What an optimal T2′ certificate looks like

Example 1: diaminocarbene, in 6-31G

Diaminocarbene (CH₄N₂, SMILES N[C]N, with its heavy atoms numbered from the left). Its nuclei are fixed at these points, in Å:
N1 0 −1.11 0.136
C 0 0 −0.598
N3 0 1.11 0.136
H4 0 −1.116 1.16
H5 0 −2.005 −0.318
H6 0 1.116 1.16
H7 0 2.005 −0.318
We keep 18 electrons in 32 localized RHF/6-31G orbitals, and freeze 6 core electrons. Filled in Hartree–Fock: 1 = σ(N1–C), 2 = πx(N1–C), 3 = σ(N1–H4), 4 = σ(N1–H5), 5 = sp(C), 6 = σ(C–N3), 7 = πx(C–N3), 8 = σ(N3–H6), 9 = σ(N3–H7). Empty: 10 = σ*(N1–C), 11 = πx*(N1–C–N3), 12 = σ*(N1–H4), 13 = σ*(N1–H5), 14 = σ*(C–N3), 15 = σ*(N3–H6), 16 = σ*(N3–H7). Outer (empty, and beyond the valence shells): 17–20 = s, px, py, pz on N1; 21–24 = s, px, py, pz on C; 25–28 = s, px, py, pz on N3; 29 = s on H4; 30 = s on H5; 31 = s on H6; 32 = s on H7.

H is the Hamiltonian in these orbitals, defined by its integrals rounded to doubles, and E₀ is its lowest singlet energy, in this finite basis and not the continuum. Energies are in millihartree, measured from the Hartree–Fock energy, rounded to −148.98681 hartree. Hartree–Fock means the solution that our iterations reach, which need not be the lowest. Bounds are proved, rounding errors included, and other numbers are only computed. The bounds are rounded outwards, and the windows between them come from the printed numbers. A solve can stop short of its optimum, usually by under 0.1 millihartree, so two solves of the same program can differ slightly.

A lower bound L comes from a semidefinite program that writes H − L as a sum of squares, plus terms that vanish at this electron number and spin. The P, Q and G conditions supply the squares O†O in which O is a sum of terms a_p a_q (P), of terms a†_p a†_q (Q), or of terms a†_p a_q and a constant (G). The T2′ condition supplies (C + u)†(C + u) + (C + v)(C + v)†, whose three-body parts cancel. Here C is a sum of cubic terms a†_p a_q a_r, and u and v are sums of single annihilators. We use the doublet part of T2′, in which C has spin ½ and is a sum of terms E_pq a_r, where E_pq = a†_p↑ a_q↑ + a†_p↓ a_q↓. The dual program minimizes the energy over one- and two-electron density matrices that give the vanishing terms a zero mean and no allowed square a negative one. No real state need have these relaxed density matrices. A square's mean is a quadratic form in its coefficients, so each condition says that this form's matrix has no negative eigenvalue. To write it, we normal-order the terms with respect to Hartree–Fock, and count distinct products of spin-orbital operators as orthonormal.

An upper bound comes from a trial state, for which we try two or more choices of orbitals and starting point, suggested by a rough solve with T2′, and keep the most promising. Apart from the bound, we compute the state's second-order perturbation correction, from a random sample of its terms if there are too many to sum. After the rough solve, each solve starts near the trial state's density matrices or from an earlier solution, so a relaxed value that hardly affects the lower bound can stay too close to the trial state's.

A selected-CI trial state of about 1 million determinants in localized orbitals gives E₀ ≤ −319.0, and second-order perturbation theory would lower its energy by 5.1. P, Q and G give E₀ ≥ −432.7, so the window between the bounds is 113.7 wide. Adding T2′ gives E₀ ≥ −327.8, a window of 8.8.

Where the energy is. The pair energy of two occupied orbitals is the mean of the terms of H that move an electron from each into the empty orbitals.
pair (a selection) | in the trial state | relaxed, with P, Q and G | relaxed, with T2′ too
1,1: σ(N1–C), σ(N1–C) | −12.4 | −18.8 | −12.7
2,3: πx(N1–C), σ(N1–H4) | −12.1 | −16.1 | −12.6
5,5: sp(C), sp(C) | −17.0 | −23.4 | −17.5
6,7: σ(C–N3), πx(C–N3) | −16.9 | −22.1 | −17.4
7,7: πx(C–N3), πx(C–N3) | −12.5 | −17.0 | −12.9
8,8: σ(N3–H6), σ(N3–H6) | −18.7 | −24.9 | −19.1
9,9: σ(N3–H7), σ(N3–H7) | −18.4 | −24.3 | −18.8

Where the slack is. The certificate isn't unique, since a conserved quantity such as N̂ times an annihilator can be moved between C and u and v. We move all of those out of C, which makes its coefficients traceless. A block's weight is the sum of its squared coefficients, its rank counts its orthogonal squares that weigh over 1 millihartree, and its slack is the mean of its squares in the trial state. The slacks add up to the window, apart from rounding. A spin multiplet of squares counts once in the rank, and in full in the weight. With T2′, the ranks can depend on how many squares our solver starts with, and need not be what the optimum requires. With P, Q and G alone:
block | rank | weight | slack
singlet P | 261 | 17000 | 10.52
triplet P | 194 | 32000 | 10.19
singlet Q | 25 | 2500 | 7.89
triplet Q | 5 | 470 | 1.65
singlet G | 219 | 39000 | 62.91
triplet G | 122 | 17000 | 20.38
With T2′:
block | rank | weight | slack
singlet P | 114 | 8100 | 0.14
triplet P | 79 | 5800 | 0.02
singlet Q | 4 | 310 | 0.09
triplet Q | 0 | under 1 | 0.00
singlet G | 19 | 2800 | 1.12
triplet G | 12 | 250 | 0.00
T2′ | 33 | 46000 | 7.26

Dressed annihilators. The Hartree–Fock state is annihilated by a_s if s is empty and by a†_s if s is filled. So call a_s the leading term of s, in u if s is empty and in v if it is filled. Let Z be the Gram matrix of the T2′ squares' coefficients, shared equally between the two spins, and let W be its block on the leading terms. Column s of Z W⁻¹ defines a square τ_s with the coefficient 1 on the leading term of s and 0 on the other leading terms. With no repulsion, W could be f − μ on the empty orbitals and μ − f on the filled ones, for the Fock matrix f and a Fermi level μ. The table compares them, for the valence orbitals and one outer orbital of each type. It then gives, in thousandths, the trial state's mean of the leading term's square alone (n_s or 1 − n_s, for one spin), its mean of τ_s, and the mean of τ_s at the relaxed density matrices of P, Q and G, where a negative value is a violation. We start the solver with each W_ss near |f_ss − μ|. We stop it once the bound has settled, so a W_ss that hardly affects the bound can still be well off its optimal value.
orbital (a selection) | f_ss | W_ss | leading term alone | τ_s | τ_s, relaxed
1 σ(N1–C) | −956 | 677 | 12.3 | 0.42 | −8.7
2 πx(N1–C) | −457 | 240 | 19.5 | 0.83 | −10.5
3 σ(N1–H4) | −821 | 588 | 13.7 | 0.37 | −7.5
4 σ(N1–H5) | −830 | 600 | 12.9 | 0.34 | −7.2
5 sp(C) | −387 | 167 | 22.7 | 1.41 | 0.1
6 σ(C–N3) | −956 | 677 | 12.3 | 0.42 | −8.7
7 πx(C–N3) | −457 | 240 | 19.5 | 0.83 | −10.5
8 σ(N3–H6) | −821 | 588 | 13.7 | 0.37 | −7.5
9 σ(N3–H7) | −830 | 600 | 12.9 | 0.34 | −7.2
10 σ*(N1–C) | 802 | 538 | 12.1 | 0.35 | −8.1
11 πx*(N1–C–N3) | 298 | 91 | 30.6 | 1.09 | −22.9
12 σ*(N1–H4) | 593 | 365 | 13.2 | 0.46 | −4.5
13 σ*(N1–H5) | 610 | 380 | 10.7 | 0.26 | −2.2
14 σ*(C–N3) | 802 | 538 | 12.1 | 0.35 | −8.1
15 σ*(N3–H6) | 593 | 365 | 13.2 | 0.46 | −4.5
16 σ*(N3–H7) | 610 | 380 | 10.7 | 0.26 | −2.2
17 outer s(N1) | 1495 | 1254 | 1.2 | 0.07 | −0.5
18 outer px(N1) | 970 | 743 | 6.5 | 0.15 | −0.8
21 outer s(C) | 977 | 765 | 3.1 | 0.12 | −0.7
22 outer px(C) | 839 | 622 | 1.3 | 0.10 | −0.6
29 outer s(H4) | 885 | 683 | 1.2 | 0.12 | 0.1

Off the diagonal:
orbitals (a selection) | f_st | W_st
6,8 (occupied) | −162 | 139
6,9 (occupied) | −159 | 139
8,9 (occupied) | −149 | 132
1,6 (occupied) | −129 | 115
13,30 (empty) | 406 | 339
12,29 (empty) | 389 | 324
19,27 (empty) | 201 | 186
10,19 (empty) | −173 | −142

Double excitations. If the state has the amplitude t on the excitation i↑ j↓ → a↑ b↓, then to first order τ_a needs the term −t E_bj a_i and τ_i the term t E_jb a_a, in order to vanish on it. First-order perturbation theory with the diagonal of f gives t = −(ai|bj)/Δ, where Δ = f_aa + f_bb − f_ii − f_jj. The trial state's counterpart is ⟨a†_a↑ a†_b↓ a_j↓ a_i↑⟩.
i,j → a,b (a selection) | (ai|bj) | Δ | first-order t | trial state | coefficient in τ_a | in τ_i
1,1 → 10,10: σ(N1–C), σ(N1–C) → σ*(N1–C), σ*(N1–C) | 162 | 3516 | −0.046 | −0.055 | 0.053 | −0.054
1,2 → 10,11: σ(N1–C), πx(N1–C) → σ*(N1–C), πx*(N1–C–N3) | 82 | 2513 | −0.033 | −0.037 | 0.035 | −0.036
1,2 → 10,18: σ(N1–C), πx(N1–C) → σ*(N1–C), outer px(N1) | −66 | 3185 | 0.021 | 0.019 | −0.020 | 0.018
2,2 → 18,18: πx(N1–C), πx(N1–C) → outer px(N1), outer px(N1) | 107 | 2854 | −0.037 | −0.039 | 0.043 | −0.021
2,3 → 11,12: πx(N1–C), σ(N1–H4) → πx*(N1–C–N3), σ*(N1–H4) | 39 | 2169 | −0.018 | −0.018 | 0.018 | −0.020
3,3 → 12,12: σ(N1–H4), σ(N1–H4) → σ*(N1–H4), σ*(N1–H4) | 171 | 2828 | −0.060 | −0.079 | 0.064 | −0.072
3,3 → 29,29: σ(N1–H4), σ(N1–H4) → outer s(H4), outer s(H4) | 72 | 3412 | −0.021 | −0.022 | 0.020 | −0.019
4,2 → 13,18: σ(N1–H5), πx(N1–C) → σ*(N1–H5), outer px(N1) | −75 | 2867 | 0.026 | 0.026 | −0.025 | 0.022
4,4 → 13,13: σ(N1–H5), σ(N1–H5) → σ*(N1–H5), σ*(N1–H5) | 170 | 2880 | −0.059 | −0.076 | 0.065 | −0.066
5,5 → 11,11: sp(C), sp(C) → πx*(N1–C–N3), πx*(N1–C–N3) | 61 | 1370 | −0.045 | −0.077 | 0.072 | −0.108
5,5 → 21,21: sp(C), sp(C) → outer s(C), outer s(C) | 57 | 2728 | −0.021 | −0.023 | 0.026 | −0.010
5,5 → 21,24: sp(C), sp(C) → outer s(C), outer pz(C) | −53 | 2543 | 0.021 | 0.025 | −0.028 | 0.011
5,5 → 24,24: sp(C), sp(C) → outer pz(C), outer pz(C) | 69 | 2358 | −0.029 | −0.036 | 0.038 | −0.011
6,9 → 14,16: σ(C–N3), σ(N3–H7) → σ*(C–N3), σ*(N3–H7) | −54 | 3198 | 0.017 | 0.016 | −0.015 | 0.015
7,5 → 11,15: πx(C–N3), sp(C) → πx*(N1–C–N3), σ*(N3–H6) | −17 | 1735 | 0.010 | 0.018 | −0.011 | 0.014
7,7 → 11,11: πx(C–N3), πx(C–N3) → πx*(N1–C–N3), πx*(N1–C–N3) | 71 | 1510 | −0.047 | −0.056 | 0.053 | −0.062
7,7 → 11,26: πx(C–N3), πx(C–N3) → πx*(N1–C–N3), outer px(N3) | −47 | 2182 | 0.022 | 0.023 | −0.023 | 0.018
7,9 → 11,16: πx(C–N3), σ(N3–H7) → πx*(N1–C–N3), σ*(N3–H7) | 39 | 2195 | −0.018 | −0.018 | 0.018 | −0.020
8,7 → 15,26: σ(N3–H6), πx(C–N3) → σ*(N3–H6), outer px(N3) | −76 | 2841 | 0.027 | 0.026 | −0.025 | 0.024
9,9 → 32,32: σ(N3–H7), σ(N3–H7) → outer s(H7), outer s(H7) | 69 | 3450 | −0.020 | −0.020 | 0.019 | −0.017

Other terms. These are the largest coefficients of E_pq a_r in some of the τ_s. Before each we give the integral (sr|pq), to which its product with a†_s contributes.

τ_3, led by σ(N1–H4):
p,q,r | (sr|pq) | coefficient
29,29,3: outer s(H4), outer s(H4), σ(N1–H4) | 504 | −0.14
29,29,12: outer s(H4), outer s(H4), σ*(N1–H4) | −97 | 0.13
29,12,29: outer s(H4), σ*(N1–H4), outer s(H4) | −71 | 0.11
12,12,3: σ*(N1–H4), σ*(N1–H4), σ(N1–H4) | 675 | −0.11
3,3,3: σ(N1–H4), σ(N1–H4), σ(N1–H4) | 751 | −0.08
3,12,12: σ(N1–H4), σ*(N1–H4), σ*(N1–H4) | 171 | −0.07
12,29,3: σ*(N1–H4), outer s(H4), σ(N1–H4) | 140 | −0.07
3,3,29: σ(N1–H4), σ(N1–H4), outer s(H4) | −112 | 0.06

τ_5, led by sp(C):
p,q,r | (sr|pq) | coefficient
24,24,5: outer pz(C), outer pz(C), sp(C) | 465 | −0.27
5,5,5: sp(C), sp(C), sp(C) | 648 | −0.27
23,23,5: outer py(C), outer py(C), sp(C) | 419 | −0.23
21,24,5: outer s(C), outer pz(C), sp(C) | −95 | 0.20
24,21,5: outer pz(C), outer s(C), sp(C) | −95 | 0.19
21,21,5: outer s(C), outer s(C), sp(C) | 450 | −0.18
22,22,5: outer px(C), outer px(C), sp(C) | 436 | −0.16
29,29,12: outer s(H4), outer s(H4), σ*(N1–H4) | −33 | 0.13

τ_7, led by πx(C–N3):
p,q,r | (sr|pq) | coefficient
26,26,7: outer px(N3), outer px(N3), πx(C–N3) | 527 | −0.17
9,9,11: σ(N3–H7), σ(N3–H7), πx*(N1–C–N3) | 103 | −0.15
16,16,11: σ*(N3–H7), σ*(N3–H7), πx*(N1–C–N3) | 90 | −0.15
8,8,11: σ(N3–H6), σ(N3–H6), πx*(N1–C–N3) | 103 | −0.15
26,26,11: outer px(N3), outer px(N3), πx*(N1–C–N3) | 93 | −0.15
15,15,11: σ*(N3–H6), σ*(N3–H6), πx*(N1–C–N3) | 91 | −0.14
9,9,7: σ(N3–H7), σ(N3–H7), πx(C–N3) | 533 | −0.14
25,25,7: outer s(N3), outer s(N3), πx(C–N3) | 459 | −0.14

τ_10, led by σ*(N1–C):
p,q,r | (sr|pq) | coefficient
1,1,10: σ(N1–C), σ(N1–C), σ*(N1–C) | 705 | 0.06
10,1,1: σ*(N1–C), σ(N1–C), σ(N1–C) | 162 | 0.05
5,5,1: sp(C), sp(C), σ(N1–C) | −94 | −0.05
2,2,1: πx(N1–C), πx(N1–C), σ(N1–C) | 106 | 0.05
4,4,1: σ(N1–H5), σ(N1–H5), σ(N1–C) | 115 | 0.05
3,3,1: σ(N1–H4), σ(N1–H4), σ(N1–C) | 114 | 0.05
1,1,5: σ(N1–C), σ(N1–C), sp(C) | −50 | −0.05
12,12,1: σ*(N1–H4), σ*(N1–H4), σ(N1–C) | 110 | 0.05

How the squares rebuild H. The term a†_s↑ a†_p↓ a_q↓ a_r↑ has the coefficient (sr|pq) in H. The T2′ squares supply it through products of a cubic term with a single operator from u or v, which can carry any of the four indices, and through products of two cubic terms. Up to rounding, the parts in each row add up to the integral.
integral (a selection) | value | single s | single r | single p | single q | two cubic terms | P | Q and G
(3,12|20,12) | −72 | −26 | −3 | −15 | 0 | −5 | −5 | −17
(6,7|6,7) | 64 | 9 | 7 | 9 | 7 | 4 | 0 | 28
(6,7|25,26) | 42 | 13 | 13 | 5 | 4 | 7 | 0 | 0
(7,9|7,9) | 45 | 4 | 4 | 4 | 4 | −2 | 1 | 31
(7,9|11,9) | 19 | 0 | 6 | 1 | 8 | 2 | 0 | 2
(7,9|25,26) | 38 | 4 | 20 | 11 | 0 | 3 | 0 | 0
(8,15|8,15) | 171 | 41 | 29 | 41 | 29 | −4 | 12 | 23
(8,31|15,31) | −71 | −19 | −18 | 1 | −22 | 3 | −16 | 0
(9,16|9,16) | 170 | 39 | 31 | 39 | 31 | −6 | 14 | 23
(13,30|13,30) | 93 | −5 | −7 | −5 | −7 | −6 | 121 | 1
(21,22|21,22) | 97 | 2 | 1 | 2 | 1 | 10 | 79 | 1

Example 2: the methaniminium ion with its H3–C–N–H5 dihedral at 45°, in 6-31G

The definitions and methods carry over from above, with every symbol now referring to this example.

The methaniminium ion (CH₄N⁺, SMILES C=[NH2+]), turned about its C–N bond so that the dihedral H3–C–N–H5 is 45° (from 0°). Its nuclei are fixed at these points, in Å:
C 0 0 0.665
N 0 0 −0.595
H3 0.339 0.867 1.229
H4 −0.339 −0.867 1.229
H5 −0.348 0.794 −1.14
H6 0.348 −0.794 −1.14
We keep 12 electrons in 24 localized RHF/6-31G orbitals, and freeze 4 core electrons. Filled in Hartree–Fock: 1 = σ(C–N), 2 = π(C–N), 3 = σ(C–H3), 4 = σ(C–H4), 5 = σ(N–H5), 6 = σ(N–H6). Empty: 7 = σ*(C–N), 8 = π*(C–N), 9 = σ*(C–H3), 10 = σ*(C–H4), 11 = σ*(N–H5), 12 = σ*(N–H6). Outer (empty, and beyond the valence shells): 13–16 = s, px, py, pz on C; 17–20 = s, px, py, pz on N; 21 = s on H3; 22 = s on H4; 23 = s on H5; 24 = s on H6.

Energies are in millihartree, measured from the Hartree–Fock energy, rounded to −94.30434 hartree.

A selected-CI trial state of about 1 million determinants in localized orbitals gives E₀ ≤ −221.8, and second-order perturbation theory would lower its energy by 0.80. P, Q and G give E₀ ≥ −280.5, so the window between the bounds is 58.7 wide. Adding T2′ gives E₀ ≥ −224.1, a window of 2.3.

Where the energy is.
pair (a selection) | in the trial state | relaxed, with P, Q and G | relaxed, with T2′ too
1,1: σ(C–N), σ(C–N) | −11.4 | −17.0 | −11.6
1,2: σ(C–N), π(C–N) | −20.6 | −24.4 | −20.8
2,2: π(C–N), π(C–N) | −22.5 | −25.9 | −22.7
2,6: π(C–N), σ(N–H6) | −14.2 | −17.3 | −14.4
3,3: σ(C–H3), σ(C–H3) | −19.4 | −24.7 | −19.6
3,4: σ(C–H3), σ(C–H4) | −7.3 | −9.9 | −7.4
5,6: σ(N–H5), σ(N–H6) | −9.2 | −11.3 | −9.3
6,6: σ(N–H6), σ(N–H6) | −18.2 | −23.8 | −18.4

Where the slack is. With P, Q and G alone:
block | rank | weight | slack
singlet P | 171 | 17000 | 6.06
triplet P | 130 | 32000 | 6.99
singlet Q | 13 | 1400 | 3.87
triplet Q | 0 | under 1 | 0.00
singlet G | 117 | 27000 | 31.08
triplet G | 69 | 14000 | 10.57
With T2′:
block | rank | weight | slack
singlet P | 87 | 8600 | 0.05
triplet P | 66 | 7200 | 0.01
singlet Q | 2 | 110 | 0.02
triplet Q | 0 | under 1 | 0.00
singlet G | 15 | 1900 | 0.26
triplet G | 7 | 250 | 0.00
T2′ | 27 | 35000 | 1.90

Dressed annihilators.
orbital (a selection) | f_ss | W_ss | leading term alone | τ_s | τ_s, relaxed
1 σ(C–N) | −1365 | 682 | 11.9 | 0.16 | −6.8
2 π(C–N) | −758 | 166 | 48.1 | 0.59 | −5.5
3 σ(C–H3) | −995 | 368 | 15.0 | 0.22 | −4.6
4 σ(C–H4) | −995 | 368 | 15.0 | 0.22 | −4.6
5 σ(N–H5) | −1115 | 495 | 14.1 | 0.17 | −6.2
6 σ(N–H6) | −1115 | 495 | 14.1 | 0.17 | −6.2
7 σ*(C–N) | 548 | 660 | 11.4 | 0.11 | −6.1
8 π*(C–N) | −110 | 66 | 44.7 | 0.52 | −11.1
9 σ*(C–H3) | 347 | 519 | 10.8 | 0.08 | −2.9
10 σ*(C–H4) | 347 | 519 | 10.8 | 0.08 | −2.9
11 σ*(N–H5) | 299 | 445 | 11.2 | 0.09 | −2.7
12 σ*(N–H6) | 299 | 444 | 11.2 | 0.09 | −2.7
13 outer s(C) | 717 | 917 | 1.2 | 0.02 | −0.3
14 outer px(C) | 512 | 695 | 1.5 | 0.03 | −0.5
17 outer s(N) | 1194 | 1332 | 1.1 | 0.02 | −0.4
18 outer px(N) | 714 | 845 | 4.0 | 0.04 | −0.9
21 outer s(H3) | 622 | 812 | 1.0 | 0.02 | 0.0

Off the diagonal:
orbitals (a selection) | f_st | W_st
1,6 (occupied) | −157 | 143
5,6 (occupied) | −134 | 121
3,4 (occupied) | −105 | 96
1,4 (occupied) | −103 | 95
9,21 (empty) | 372 | 301
11,23 (empty) | 364 | 293
7,16 (empty) | 227 | 179
7,20 (empty) | 185 | 148

Double excitations.
i,j → a,b (a selection) | (ai|bj) | Δ | first-order t | trial state | coefficient in τ_a | in τ_i
1,1 → 7,7: σ(C–N), σ(C–N) → σ*(C–N), σ*(C–N) | 162 | 3826 | −0.042 | −0.050 | 0.049 | −0.049
1,2 → 7,8: σ(C–N), π(C–N) → σ*(C–N), π*(C–N) | 102 | 2561 | −0.040 | −0.045 | 0.044 | −0.043
1,6 → 7,12: σ(C–N), σ(N–H6) → σ*(C–N), σ*(N–H6) | −54 | 3327 | 0.016 | 0.016 | −0.015 | 0.014
2,1 → 7,8: π(C–N), σ(C–N) → σ*(C–N), π*(C–N) | 23 | 2561 | −0.009 | −0.020 | 0.013 | −0.020
2,2 → 8,8: π(C–N), π(C–N) → π*(C–N), π*(C–N) | 112 | 1296 | −0.086 | −0.142 | 0.133 | −0.131
2,2 → 8,12: π(C–N), π(C–N) → π*(C–N), σ*(N–H6) | 7 | 1705 | −0.004 | −0.014 | 0.011 | −0.013
2,2 → 8,18: π(C–N), π(C–N) → π*(C–N), outer px(N) | 39 | 2120 | −0.018 | −0.016 | 0.018 | −0.014
2,2 → 18,18: π(C–N), π(C–N) → outer px(N), outer px(N) | 73 | 2944 | −0.025 | −0.020 | 0.028 | −0.016
2,3 → 8,9: π(C–N), σ(C–H3) → π*(C–N), σ*(C–H3) | 29 | 1990 | −0.015 | −0.021 | 0.024 | −0.023
2,5 → 8,11: π(C–N), σ(N–H5) → π*(C–N), σ*(N–H5) | −45 | 2062 | 0.022 | 0.022 | −0.023 | 0.023
2,5 → 11,11: π(C–N), σ(N–H5) → σ*(N–H5), σ*(N–H5) | 21 | 2471 | −0.008 | −0.014 | 0.011 | −0.013
2,6 → 8,8: π(C–N), σ(N–H6) → π*(C–N), π*(C–N) | 28 | 1653 | −0.017 | −0.022 | 0.025 | −0.024
3,2 → 8,9: σ(C–H3), π(C–N) → π*(C–N), σ*(C–H3) | 12 | 1990 | −0.006 | −0.019 | 0.018 | −0.011
3,3 → 8,8: σ(C–H3), σ(C–H3) → π*(C–N), π*(C–N) | 38 | 1770 | −0.021 | −0.023 | 0.021 | −0.033
3,4 → 9,10: σ(C–H3), σ(C–H4) → σ*(C–H3), σ*(C–H4) | 41 | 2684 | −0.015 | −0.017 | 0.017 | −0.010
4,4 → 10,10: σ(C–H4), σ(C–H4) → σ*(C–H4), σ*(C–H4) | 159 | 2684 | −0.059 | −0.081 | 0.075 | −0.063
4,4 → 22,22: σ(C–H4), σ(C–H4) → outer s(H4), outer s(H4) | 66 | 3234 | −0.020 | −0.021 | 0.019 | −0.014
5,2 → 8,11: σ(N–H5), π(C–N) → π*(C–N), σ*(N–H5) | −13 | 2062 | 0.006 | 0.016 | −0.016 | 0.012
5,5 → 23,23: σ(N–H5), σ(N–H5) → outer s(H5), outer s(H5) | 62 | 3530 | −0.018 | −0.017 | 0.017 | −0.013
5,6 → 11,12: σ(N–H5), σ(N–H6) → σ*(N–H5), σ*(N–H6) | 55 | 2828 | −0.019 | −0.019 | 0.017 | −0.015
6,2 → 12,18: σ(N–H6), π(C–N) → σ*(N–H6), outer px(N) | −60 | 2886 | 0.021 | 0.019 | −0.021 | 0.018
6,6 → 12,12: σ(N–H6), σ(N–H6) → σ*(N–H6), σ*(N–H6) | 164 | 2828 | −0.058 | −0.075 | 0.066 | −0.064

Other terms.

τ_8, led by π*(C–N):
p,q,r | (sr|pq) | coefficient
6,6,2: σ(N–H6), σ(N–H6), π(C–N) | −122 | −0.19
5,5,2: σ(N–H5), σ(N–H5), π(C–N) | −122 | −0.19
3,3,2: σ(C–H3), σ(C–H3), π(C–N) | 88 | 0.18
4,4,2: σ(C–H4), σ(C–H4), π(C–N) | 88 | 0.18
2,2,2: π(C–N), π(C–N), π(C–N) | −91 | −0.17
9,9,2: σ*(C–H3), σ*(C–H3), π(C–N) | 77 | 0.16
10,10,2: σ*(C–H4), σ*(C–H4), π(C–N) | 77 | 0.16
12,12,2: σ*(N–H6), σ*(N–H6), π(C–N) | −103 | −0.16

τ_10, led by σ*(C–H4):
p,q,r | (sr|pq) | coefficient
10,4,4: σ*(C–H4), σ(C–H4), σ(C–H4) | 159 | 0.08
22,22,4: outer s(H4), outer s(H4), σ(C–H4) | −108 | −0.07
15,10,10: outer py(C), σ*(C–H4), σ*(C–H4) | 34 | 0.06
4,4,10: σ(C–H4), σ(C–H4), σ*(C–H4) | 647 | 0.06
10,4,10: σ*(C–H4), σ(C–H4), σ*(C–H4) | −26 | −0.05
10,10,4: σ*(C–H4), σ*(C–H4), σ(C–H4) | −26 | −0.05
8,8,4: π*(C–N), π*(C–N), σ(C–H4) | 106 | 0.04
3,3,4: σ(C–H3), σ(C–H3), σ(C–H4) | 103 | 0.04

τ_12, led by σ*(N–H6):
p,q,r | (sr|pq) | coefficient
6,6,12: σ(N–H6), σ(N–H6), σ*(N–H6) | 670 | 0.07
12,6,6: σ*(N–H6), σ(N–H6), σ(N–H6) | 164 | 0.07
12,12,6: σ*(N–H6), σ*(N–H6), σ(N–H6) | −10 | −0.06
24,12,12: outer s(H6), σ*(N–H6), σ*(N–H6) | 141 | −0.06
12,6,12: σ*(N–H6), σ(N–H6), σ*(N–H6) | −10 | −0.06
24,24,6: outer s(H6), outer s(H6), σ(N–H6) | −95 | −0.05
12,6,17: σ*(N–H6), σ(N–H6), outer s(N) | −54 | −0.05
12,6,19: σ*(N–H6), σ(N–H6), outer py(N) | 56 | 0.04

How the squares rebuild H.
integral (a selection) | value | single s | single r | single p | single q | two cubic terms | P | Q and G
(1,2|1,2) | 63 | 21 | 4 | 21 | 4 | 5 | 0 | 8
(1,7|1,7) | 162 | 31 | 35 | 31 | 35 | 2 | 2 | 26
(2,6|2,6) | 43 | 1 | 15 | 1 | 15 | 3 | 1 | 6
(4,22|10,22) | −70 | −11 | −21 | 1 | −23 | 1 | −16 | −1
(5,11|5,11) | 164 | 31 | 35 | 31 | 35 | −3 | 16 | 19
(6,24|12,24) | −67 | −12 | −18 | 1 | −22 | 1 | −17 | 0
(10,22|10,22) | 88 | −4 | −18 | −4 | −18 | −2 | 134 | 0
(12,24|12,24) | 98 | −5 | −12 | −5 | −12 | −2 | 133 | 1

Example 3: the cation C₂H₈N⁺ (SMILES C[NH2+]C), in 6-31G

The definitions and methods carry over from above, with every symbol now referring to this example.

The cation C₂H₈N⁺ (SMILES C[NH2+]C, with its heavy atoms numbered from the left). Its nuclei are fixed at these points, in Å:
C1 1.231 0 −0.271
N 0 0 0.546
C3 −1.231 0 −0.271
H4 1.255 0.885 −0.905
H5 1.255 −0.885 −0.905
H6 2.113 0 0.367
H7 0 0.828 1.155
H8 0 −0.828 1.155
H9 −1.255 −0.885 −0.905
H10 −1.255 0.885 −0.905
H11 −2.113 0 0.367
We keep 20 electrons in 40 delocalized RHF/6-31G orbitals, and freeze 6 core electrons. They are named by their main parts. Filled in Hartree–Fock: 1 = σ(C1–N) + σ(N–C3) + σ(N–H7) + σ(N–H8), 2 = σ(C1–N) + σ(C1–H4) + σ(C1–H5) + σ(C1–H6) − σ(N–C3) − σ(C3–H9) − σ(C3–H10) − σ(C3–H11), 3 = σ(C1–H4) + σ(C1–H5) + σ(C1–H6) − σ(N–H7) − σ(N–H8) + σ(C3–H9) + σ(C3–H10) + σ(C3–H11), 4 = σ(N–H7) − σ(N–H8), 5 = σ(C1–N) − σ(C1–H6) + σ(N–C3) − σ(N–H7) − σ(N–H8) − σ(C3–H11), 6 = σ(C1–N) − σ(C1–H4) − σ(C1–H5) − σ(N–C3) + σ(C3–H9) + σ(C3–H10), 7 = σ(C1–H4) − σ(C1–H5) + σ(C3–H9) − σ(C3–H10), 8 = σ(C1–N) − σ(C1–H4) − σ(C1–H5) + σ(C1–H6) + σ(N–C3) − σ(N–H7) − σ(N–H8) − σ(C3–H9) − σ(C3–H10) + σ(C3–H11), 9 = σ(C1–H4) − σ(C1–H5) − σ(N–H7) + σ(N–H8) − σ(C3–H9) + σ(C3–H10), 10 = σ(C1–N) − σ(C1–H6) − σ(N–C3) + σ(C3–H11). Empty: 11 = σ*(C1–N) − σ*(N–C3) − σ*(N–H7) − σ*(N–H8), 12 = σ*(C1–N) + σ*(C1–H6) − σ*(N–C3) + σ*(N–H7) + σ*(N–H8) + σ*(C3–H11), 13 = σ*(N–H7) − σ*(N–H8), 14 = σ*(C1–N) + σ*(N–C3), 15 = σ*(C1–H4) + σ*(C1–H5) + σ*(C3–H9) + σ*(C3–H10), 16 = σ*(C1–H4) − σ*(C1–H5) + σ*(C3–H9) − σ*(C3–H10), 17 = σ*(C1–H6) − σ*(N–H7) − σ*(N–H8) + σ*(C3–H11), 18 = σ*(C1–H4) + σ*(C1–H5) + σ*(C1–H6) − σ*(C3–H9) − σ*(C3–H10) − σ*(C3–H11), 19 = σ*(C1–H4) − σ*(C1–H5) − σ*(N–H7) + σ*(N–H8) − σ*(C3–H9) + σ*(C3–H10), 20 = σ*(C1–H4) + σ*(C1–H5) − σ*(C1–H6) − σ*(C3–H9) − σ*(C3–H10) + σ*(C3–H11). Outer (empty, and beyond the valence shells): 21–24 = s, px, py, pz on C1; 25–28 = s, px, py, pz on N; 29–32 = s, px, py, pz on C3; 33 = s on H4; 34 = s on H5; 35 = s on H6; 36 = s on H7; 37 = s on H8; 38 = s on H9; 39 = s on H10; 40 = s on H11.

Energies are in millihartree, measured from the Hartree–Fock energy, rounded to −134.55623 hartree.

A selected-CI trial state of about 1 million determinants in localized orbitals gives E₀ ≤ −333.5, and second-order perturbation theory would lower its energy by 7.0. P, Q and G give E₀ ≥ −443.0, so the window between the bounds is 109.5 wide. Adding T2′ gives E₀ ≥ −343.2, a window of 9.7.

Where the energy is.
pair (a selection) | in the trial state | relaxed, with P, Q and G | relaxed, with T2′ too
1,4 | −8.6 | −13.5 | −8.9
3,6 | −6.4 | −10.4 | −6.8
4,4 | −9.8 | −12.3 | −10.0
4,5 | −8.1 | −10.9 | −8.5
5,6 | −8.9 | −11.6 | −9.4
5,10 | −9.6 | −12.9 | −10.0
6,6 | −7.7 | −10.3 | −8.1
6,8 | −7.9 | −10.4 | −8.4
7,9 | −12.0 | −14.6 | −12.4
10,10 | −8.4 | −10.8 | −8.8

Where the slack is. With P, Q and G alone:
block | rank | weight | slack
singlet P | 445 | 27000 | 10.79
triplet P | 342 | 54000 | 13.59
singlet Q | 27 | 2400 | 6.40
triplet Q | 1 | 16 | 0.06
singlet G | 301 | 47000 | 60.90
triplet G | 176 | 23000 | 17.69
With T2′:
block | rank | weight | slack
singlet P | 152 | 12000 | 0.18
triplet P | 137 | 11000 | 0.02
singlet Q | 3 | 260 | 0.06
triplet Q | 0 | under 1 | 0.00
singlet G | 23 | 2900 | 1.12
triplet G | 13 | 190 | 0.00
T2′ | 44 | 60000 | 8.26

Dressed annihilators.
orbital (a selection) | f_ss | W_ss | leading term alone | τ_s | τ_s, relaxed
1 | −1538 | 978 | 8.2 | 0.25 | −5.7
2 | −1202 | 682 | 10.1 | 0.32 | −6.7
3 | −1139 | 632 | 10.9 | 0.34 | −6.5
4 | −996 | 501 | 13.8 | 0.38 | −8.1
5 | −915 | 429 | 15.2 | 0.48 | −9.3
6 | −858 | 377 | 17.2 | 0.56 | −9.8
7 | −775 | 306 | 15.1 | 0.44 | −3.4
8 | −765 | 298 | 16.4 | 0.55 | −3.9
9 | −754 | 289 | 16.0 | 0.49 | −1.6
10 | −749 | 283 | 16.5 | 0.55 | −2.2
11 | 207 | 268 | 10.8 | 0.32 | −4.8
12 | 273 | 323 | 13.4 | 0.40 | −6.3
13 | 287 | 345 | 11.8 | 0.28 | −2.7
14 | 300 | 334 | 14.2 | 0.44 | −7.9
15 | 391 | 460 | 9.8 | 0.19 | −3.1
16 | 426 | 485 | 10.6 | 0.23 | −3.3
17 | 427 | 477 | 10.9 | 0.24 | −3.6
18 | 442 | 505 | 9.2 | 0.16 | −2.6
19 | 452 | 499 | 11.3 | 0.27 | −3.5
20 | 464 | 513 | 11.0 | 0.25 | −3.4
21 | 1179 | 1229 | 0.6 | 0.05 | −0.2
22 | 622 | 711 | 1.5 | 0.12 | −0.7
25 | 1595 | 1598 | 0.8 | 0.06 | −0.2
26 | 836 | 893 | 2.2 | 0.14 | −1.1
33 | 713 | 799 | 1.0 | 0.06 | −0.1

Off the diagonal:
orbitals (a selection) | f_st | W_st
17,40 (empty) | 232 | 196
20,35 (empty) | −216 | −178
13,36 (empty) | 213 | 177
11,37 (empty) | −202 | −170

Double excitations.
i,j → a,b (a selection) | (ai|bj) | Δ | first-order t | trial state | coefficient in τ_a | in τ_i
1,1 → 11,11 | 60 | 3490 | −0.017 | −0.020 | 0.013 | −0.016
4,4 → 13,13 | 89 | 2566 | −0.035 | −0.042 | 0.040 | −0.036
5,4 → 12,13 | −47 | 2471 | 0.019 | 0.020 | −0.021 | 0.019
5,5 → 17,17 | 43 | 2684 | −0.016 | −0.020 | 0.019 | −0.016
6,6 → 14,14 | 78 | 2316 | −0.034 | −0.039 | 0.041 | −0.038
7,7 → 16,16 | 64 | 2402 | −0.027 | −0.034 | 0.034 | −0.027
7,7 → 19,19 | 48 | 2454 | −0.020 | −0.025 | 0.025 | −0.019
7,9 → 16,19 | 53 | 2407 | −0.022 | −0.028 | 0.028 | −0.022
8,8 → 17,17 | 40 | 2384 | −0.017 | −0.021 | 0.021 | −0.017
8,8 → 20,20 | 42 | 2458 | −0.017 | −0.022 | 0.022 | −0.016
8,10 → 17,20 | 45 | 2405 | −0.019 | −0.024 | 0.025 | −0.019
9,7 → 16,19 | 46 | 2407 | −0.019 | −0.025 | 0.024 | −0.018
9,9 → 16,16 | 46 | 2360 | −0.019 | −0.026 | 0.026 | −0.020
9,9 → 19,19 | 51 | 2412 | −0.021 | −0.026 | 0.026 | −0.020
10,8 → 17,20 | 42 | 2405 | −0.017 | −0.022 | 0.022 | −0.016
10,10 → 17,17 | 55 | 2352 | −0.023 | −0.031 | 0.031 | −0.023
10,10 → 20,20 | 58 | 2426 | −0.024 | −0.029 | 0.030 | −0.022

Other terms.

τ_5:
p,q,r | (sr|pq) | coefficient
40,40,10 | −104 | 0.07
35,35,10 | 104 | −0.07
17,20,10 | −98 | 0.05
37,37,11 | −31 | 0.05
36,36,11 | −31 | 0.05
20,17,10 | −98 | 0.05
28,28,12 | −75 | 0.05
36,36,13 | 39 | −0.05

τ_8:
p,q,r | (sr|pq) | coefficient
40,40,10 | 103 | −0.09
35,35,10 | −103 | 0.09
17,20,10 | 103 | −0.06
35,35,17 | −30 | 0.06
20,17,10 | 103 | −0.06
40,40,17 | −30 | 0.06
40,40,5 | −40 | 0.05
35,35,5 | −40 | 0.05

How the squares rebuild H.
integral (a selection) | value | single s | single r | single p | single q | two cubic terms | P | Q and G
(1,4|1,4) | 100 | 25 | 7 | 25 | 7 | 8 | 0 | 26
(1,11|1,11) | 60 | 17 | 5 | 17 | 5 | 0 | 2 | 14
(2,3|7,9) | 104 | 16 | 14 | 14 | 14 | 42 | 0 | 3
(2,6|14,6) | −56 | −1 | −6 | −15 | −17 | −9 | 0 | −8
(6,14|6,14) | 78 | 15 | 14 | 15 | 14 | 5 | 2 | 13
(7,9|15,18) | 119 | 21 | 19 | 11 | 12 | 52 | 0 | 2
(7,9|16,19) | 133 | 24 | 23 | 14 | 14 | 54 | 0 | 4
(16,19|16,19) | 140 | 13 | 12 | 13 | 12 | 62 | 25 | 4
(17,20|17,20) | 126 | 10 | 9 | 10 | 9 | 55 | 30 | 3